Freezing one spin at a time: a lower bound for an acyclic C₁₃H₁₅ anion in the Hubbard model

The neutral parent is C₁₃H₁₅, with the SMILES [CH2]C=C(C=C)C=CC(C=C)=CC=C. Its 13 carbons, numbered in that order, have one π orbital each, and the 12 bonds are 1–2–3–4–5, 6–7–8–9–10, 11–12–13, 3–6 and 8–11. The Hamiltonian is H = −t Σ hᵢⱼ + U Σ nᵢ↑nᵢ↓, where hᵢⱼ = Σσ (c†ᵢσ cⱼσ + h.c.) hops along a bond. Here t = 1 and U = 3, so energies are in units of t.

We bound E₀, the lowest energy of this finite lattice model with 14 π electrons, from below using only 13×13 matrices.

Bounds are rounded outwards (lower ones down, upper ones up), unless marked “about”. Gaps and percentages come from the printed numbers.

The Hückel levels are ±2.125, ±1.885, ±1.309, ±1 (twice), ±0.467 and 0, so 14 free electrons close a shell below a gap of 0.467. Minimizing the one-body part and the interaction separately gives about −12.57. From above, the best determinant found, which breaks spin symmetry with |n↑ − n↓| up to 0.78, gives −4.897 and a matrix-product state of bond dimension 200 gives E₀ ≤ −6.480, a correlation energy of 1.583.

Every multiplet has a state with seven electrons of each spin. Write H = H↑ + H↓, where H↑ has the up spins' one-body terms and half of the interaction. The down electrons don't move in H↑ (a Falicov–Kimball model), so its minimum is found by freezing them on seven atoms, raising those by 1.5, and filling the lowest seven levels. H↓ has the same minimum. There are 1,716 patterns, in 1,044 symmetry classes, and all were bounded in interval arithmetic in 0.1 s. These are the lowest eight and the highest two. A bond is cut if just one of its ends holds a frozen electron.

frozen on | equivalent patterns | bonds cut | moving electrons there | energy ≥
{2, 4, 6, 8, 9, 10, 12} | 1 | 10 | 2.14 | −3.6991
{2, 3, 4, 6, 8, 10, 12} | 1 | 9 | 2.10 | −3.6868
{2, 4, 6, 7, 8, 10, 12} | 1 | 10 | 2.14 | −3.6579
{2, 4, 6, 8, 10, 11, 12} | 1 | 10 | 2.15 | −3.6299
{1, 2, 4, 6, 8, 10, 12} | 2 | 11 | 2.19 | −3.6063
{2, 4, 6, 7, 8, 9, 12} | 1 | 9 | 2.15 | −3.6040
{2, 4, 6, 8, 9, 11, 12} | 1 | 9 | 2.15 | −3.6020
{2, 3, 4, 6, 8, 9, 12} | 1 | 8 | 2.17 | −3.5817
{1, 2, 3, 4, 5, 12, 13} | 1 | 2 | 2.93 | −2.6658
{1, 2, 3, 6, 7, 12, 13} | 2 | 3 | 2.79 | −2.6560

With {2, 4, 6, 8, 9, 10, 12} frozen, the filled levels are −1.455, −1.193, −0.691, −0.500, −0.226, 0 and 0.366, and the next is 1.643. Before rounding, the filled levels add up to the table's first energy, so E₀ ≥ 2×(−3.6991) = −7.3982. That closes 85% of the distance from −12.57 to the upper bound and leaves 58% of the correlation energy.

Nothing yet makes the frozen and the moving electrons share one density, as the two spins do at Sᶻ = 0 in any multiplet. Adding Σ wᵢ(nᵢ↑ − nᵢ↓) to H↑ and subtracting it from H↓ leaves H unchanged, and keeps the halves mirror images. A moving electron now pays wᵢ and a frozen one −wᵢ. The table gives mean densities per spin and atom for the pattern above, each rounded on its own, and tuned values of w, with w₁ = 0.

equivalent atoms | frozen | moving | trial state | w
1, 5 | 0 | 0.84 | 0.54 | 0
2, 4 | 1 | 0.24 | 0.53 | −0.08
3 | 0 | 0.75 | 0.58 | −0.06
6 | 1 | 0.22 | 0.54 | −0.06
7 | 0 | 0.78 | 0.57 | −0.04
8 | 1 | 0.30 | 0.54 | −0.08
9 | 1 | 0.52 | 0.51 | −0.09
10 | 1 | 0.36 | 0.51 | −0.02
11 | 0 | 0.80 | 0.55 | −0.01
12 | 1 | 0.25 | 0.52 | −0.08
13 | 0 | 0.85 | 0.53 | 0.02

lowest patterns now | bonds cut | filled levels' sum ≥ | Σw over the pattern | energy ≥
{1, 3, 5, 7, 8, 9, 12} | 10 | −3.8336 | −0.35 | −3.4836
{2, 3, 4, 7, 9, 11, 13} | 10 | −3.8230 | −0.34 | −3.4830
{2, 4, 7, 9, 11, 12, 13} | 9 | −3.8422 | −0.36 | −3.4822
{2, 4, 6, 7, 9, 11, 13} | 11 | −3.8192 | −0.34 | −3.4792
{1, 3, 5, 8, 10, 12, 13} | 10 | −3.6968 | −0.22 | −3.4768
{2, 4, 7, 8, 9, 11, 13} | 8 | −3.8364 | −0.36 | −3.4764

So E₀ ≥ 2×(−3.4836) = −6.9672, and the gap shrinks by 47%, to 31% of the correlation energy. For other U and electron numbers N the same steps give:

U | N | a lowest pattern at w = 0 | bonds cut | E₀ ≥ | with tuned w | E₀ ≤ (determinant)
−4 | 14 | {1, 3, 5, 7, 9, 11, 13} | 12 | −36.124 | −35.810 | −33.604
0.5 | 14 | {2, 4, 6, 8, 9, 10, 12} | 10 | −13.899 | −13.777 | −13.677
2 | 14 | {2, 4, 6, 8, 9, 10, 12} | 10 | −9.692 | −9.340 | −8.048
4 | 14 | {2, 3, 4, 6, 8, 10, 12} | 9 | −5.405 | −4.922 | −2.452
8 | 14 | {2, 3, 4, 6, 8, 10, 12} | 9 | 0.841 | 1.391 | 4.013
16 | 14 | {2, 3, 4, 6, 8, 10, 12} | 9 | 10.506 | 10.920 | 13.141
3 | 12 | {1, 3, 5, 7, 11, 13} | 10 | −10.399 | −9.968 | −7.897
3 | 16 | {2, 3, 4, 6, 7, 8, 9, 12} | 6 | −2.539 | −1.959 | −0.014